Barta and Temple with polynomials for a Coulomb potential in a disc

(a) A particle in the unit disc, with ψ = 0 on the boundary, has H = −∇² + V with V = −1/r (ħ²/2m = 1). E₀ is its lowest energy with angular momentum ℓ = 1. Enclose E₀.
(b) As in (a), with V = −3/r.

Bounds are rounded outwards (lower ones down, upper ones up), the second level without V is rounded down, and energy variances are rounded up. Gaps and percentages come from the rounded numbers as printed.

(a) Writing ψ = re^(iθ)f(r) makes f a radial function in 4 dimensions, with ∇²f = f″ + 3f′/r and weight r³.

If f > 0 inside, Barta's inequality gives E₀ ≥ inf U, where U = Hf/f.

For f = (1 − r)(1 − r/2) = 1 − 3r/2 + r²/2, Hf = 7/(2r) − 5/2 − r/2, and
  r(2 − r)(1 − r)(U − 54/5) = 7 − 133r/5 + 157r²/5 − 54r³/5 = (r − 5/8)²(179/10 − 54r/5) + (1/128 − r/160) ≥ 0
so E₀ ≥ 54/5 = 10.8.

For f = (1 − r)(1 + r/3 − 2r²/3) = 1 − 2r/3 − r² + 2r³/3, Hf = 1/r + 26/3 − 9r − 2r²/3, and
  r(1 + r)(3 − 2r)(U − 599/50) = 3 − 347r/50 − 499r²/50 + 599r³/25 = (r − 1/2)²(1917/400 + 599r/25) + (147/16)(r − 31/70)² ≥ 0
so E₀ ≥ 599/50 = 11.98.

Without V the second level of this sector is j² > 49, with j the second zero of the Bessel function of order 1. As for hydrogen, −(1/20)∇² − 1/r ≥ −(1/3)²/(1/20) = −20/9, which leaves 19/20 of the kinetic energy. So H's second level is E₁ ≥ 931/20 − 20/9 > 44 = ρ. If E₁ ≥ ρ, then (H − E₀)(H − ρ) ≥ 0, so a state of mean energy η < ρ and variance σ² gives Temple's bounds η − σ²/(ρ − η) ≤ E₀ ≤ η.

For f = 1 − 2r/3 − r² + 2r³/3, (H − 13)f = 1/r − 13/3 − r/3 + 37r²/3 − 26r³/3. Averaging over the normalized measure, ⟨rⁿ⟩ = 4/(n + 4). Then
  ‖f‖² = ⟨1 − 4r/3 − 14r²/9 + 8r³/3 + r⁴/9 − 4r⁵/3 + 4r⁶/9⟩ = 1 − 16/15 − 28/27 + 32/21 + 1/18 − 16/27 + 8/45 = 23/378
  (f, (H − 13)f) = ⟨1/r − 5 + 14r/9 + 158r²/9 − 175r³/9 − 61r⁴/9 + 152r⁵/9 − 52r⁶/9⟩ = 4/3 − 5 + 56/45 + 316/27 − 100/9 − 61/18 + 608/81 − 104/45 = −19/810
  ‖(H − 13)f‖² = ⟨1/r² − 26/(3r) + 163/9 + 248r/9 − 1117r²/9 + 602r³/9 + 1421r⁴/9 − 1924r⁵/9 + 676r⁶/9⟩ = 2 − 104/9 + 163/9 + 992/45 − 2234/27 + 344/9 + 1421/18 − 7696/81 + 1352/45 = 47/810
so η = 13 + (−19/810)/(23/378) = 4352/345 and σ² = (47/810)/(23/378) − (133/345)² < 0.806. Thus E₀ ≥ 4352/345 − 0.806/(44 − 4352/345) > 12.5888.

So 12.5888 ≤ E₀ ≤ 12.6145, a gap of 0.17% of the kinetic energy (14.7). Numerically (uncertified) E₀ ≈ 12.60661. On the same scale the lower bounds 10.8000, 11.9800 and 12.5888 miss it by 12%, 4.3% and 0.12%, and the upper by 0.054%.

(b) For f = (1 − r)(1 − r/2) = 1 − 3r/2 + r²/2, Hf = 3/(2r) + 1/2 − 3r/2, and
  r(2 − r)(1 − r)(U − 29/4) = 3 − 27r/2 + 75r²/4 − 29r³/4 = (r − 1/2)²(359/32 − 29r/4) + (9/32)(r − 5/6)² ≥ 0
so E₀ ≥ 29/4 = 7.25.

For f = (1 − r)(1 − r/4 − r²/4) = 1 − 5r/4 + r³/4, Hf = 3/(4r) + 15/4 − 15r/4 − 3r²/4, and
  r(4 − r − r²)(U − 31/4) = 3 − 13r + 43r²/4 + 31r³/4 = (r − 5/12)²(413/24 + 31r/4) + (43/3456 − r/192) ≥ 0
so E₀ ≥ 31/4 = 7.75.

As for hydrogen, −(1/6)∇² − 3/r ≥ −1²/(1/6) = −6, which leaves 5/6 of the kinetic energy. So H's second level is E₁ ≥ 245/6 − 6 > 34 = ρ.

For f = 1 − 5r/4 + r³/4, (H − 8)f = 3/(4r) − 17/4 + 25r/4 − 3r²/4 − 2r³. Averaging over the normalized measure, ⟨rⁿ⟩ = 4/(n + 4). Then
  ‖f‖² = ⟨1 − 5r/2 + 25r²/16 + r³/2 − 5r⁴/8 + r⁶/16⟩ = 1 − 2 + 25/24 + 2/7 − 5/16 + 1/40 = 67/1680
  (f, (H − 8)f) = ⟨3/(4r) − 83/16 + 185r/16 − 67r²/8 − 17r³/8 + 65r⁴/16 − 3r⁵/16 − r⁶/2⟩ = 1 − 83/16 + 37/4 − 67/12 − 17/14 + 65/32 − 1/12 − 1/5 = 43/3360
  ‖(H − 8)f‖² = ⟨9/(16r²) − 51/(8r) + 439/16 − 217r/4 + 679r²/16 + 61r³/8 − 391r⁴/16 + 3r⁵ + 4r⁶⟩ = 9/8 − 17/2 + 439/16 − 217/5 + 679/24 + 61/14 − 391/32 + 4/3 + 8/5 = 29/1120
so η = 8 + (43/3360)/(67/1680) = 1115/134 and σ² = (29/1120)/(67/1680) − (43/134)² < 0.547. Thus E₀ ≥ 1115/134 − 0.547/(34 − 1115/134) > 8.2995.

So 8.2995 ≤ E₀ ≤ 8.3209, a gap of 0.14% of the kinetic energy (14.9). Numerically (uncertified) E₀ ≈ 8.31398. On the same scale the lower bounds 7.2500, 7.7500 and 8.2995 miss it by 7.1%, 3.8% and 0.097%, and the upper by 0.046%.